A stack of four layers of electrons

Fermions with the Coulomb interaction fill parallel planes, each with density 1/(πr_s²) and a neutralizing background in that plane, with no tunnelling. In Hartree units, we bound the ground-state energy per particle, ε, for d = 0.6, 1 and 2.

Layer | Height z | Charge | r_s | Flavours | Principal masses
1 | 0 | −1 | 1.5 | 2 | 5
2 | d | −1 | 0.8 | 2 | 0.5, 2
3 | 2d | −1 | 1 | 2 | 1, 4
4 | 4d | −1 | 1 | 1 | 0.5

Bounds on ε are rounded outwards (lower ones down, upper ones up). Gaps and the trial's gain come from the printed numbers.

A layer with ν flavours has kinetic energy at least t = 1/(ν m r_s²), and its Fermi sea has the exchange energy −8/(3π√ν r_s), with m the masses' geometric mean and exchange reduced by the ellipse. From above, each layer is independently a sea, a polarized sea or a crystal (a polarized determinant of Gaussians on a triangular lattice). Let x be its share of the particles.

Layer | Share x | t | Exchange | Best state | Kinetic | Potential
1 | 64/577 | 0.0444 | −0.400 | crystal | 0.1276 | −0.6289
2 | 225/577 | 0.7812 | −0.728 | sea | 0.7813 | −0.7283
3 | 144/577 | 0.2500 | −0.583 | sea | 0.2500 | −0.5827
4 | 144/577 | 2.0000 | −0.849 | sea | 2.0000 | −0.8488
So Σxt = 0.8711 and ε ≤ 0.170.

From below (Onsager, Lieb–Narnhofer), smear each charge of layer i, and its background, over a ball of radius Rᵢ, and let zᵢⱼ be the layers' distances. By Newton's theorem that can only lower repulsion. The smeared energy is positive, once the self-energies 3x/(5R) are added. A sheet's potential is −2πn|z|, so unsmearing the backgrounds costs xᵢ⟨|zᵢⱼ + h − h′| − zᵢⱼ⟩/r_s,j² for each ordered pair of layers, h and h′ being heights in their balls. Within a layer that's 18xR/(35r_s²). For hollow shells 3/5 and 18/35 become 1/2 and 2/3.

d = 0.6 | 1 | 2 | 3 | 4
R | 0.91 | 0.72 | 0.79 | 1.03
R/r_s | 0.61 | 0.90 | 0.79 | 1.0
self-energy | 0.0731 | 0.3250 | 0.1895 | 0.1454
own background | 0.0231 | 0.2256 | 0.1014 | 0.1322
The overlap 2–3 (0.72 + 0.79 > 0.6) costs 0.0357, 1–2 (0.91 + 0.72 > 0.6) costs 0.0215, 3–4 (0.79 + 1.03 > 1.2) costs 0.0020 and 1–3 (0.91 + 0.79 > 1.2) costs 0.0004. So ε ≥ 0.8711 − 0.7330 − 0.4823 − 0.0596, which certifies −0.404.

d = 1 | 1 | 2 | 3 | 4
R | 1.14 | 0.8 | 0.95 | 1.08
R/r_s | 0.76 | 1.0 | 0.95 | 1.1
self-energy | 0.0584 | 0.2925 | 0.1576 | 0.1386
own background | 0.0289 | 0.2507 | 0.1219 | 0.1386
The overlap 2–3 (0.8 + 0.95 > 1) costs 0.0088 and 1–2 (1.14 + 0.8 > 1) costs 0.0079. The remaining overlaps 1–3 and 3–4 together cost less than 0.0001. So ε ≥ 0.8711 − 0.6471 − 0.5401 − 0.0168, which certifies −0.333.

d = 2 | 1 | 2 | 3 | 4
R | 1.59 | 0.86 | 1.08 | 1.08
R/r_s | 1.1 | 1.1 | 1.1 | 1.1
self-energy | 0.0419 | 0.2721 | 0.1386 | 0.1386
own background | 0.0403 | 0.2695 | 0.1386 | 0.1386
The overlap 1–2 (1.59 + 0.86 > 2) costs 0.0001. So ε ≥ 0.8711 − 0.5912 − 0.5870 − 0.0001, which certifies −0.308.

ε ≥ | d = 0.6 | d = 1 | d = 2
equal shells | −0.477 (R = 0.65) | −0.395 (R = 0.73) | −0.372 (R = 0.8)
unequal shells | −0.459 | −0.380 | −0.354
unequal balls | −0.404 | −0.333 | −0.308
best gap/0.701, the trial's gain over Σxt | 82% | 72% | 68%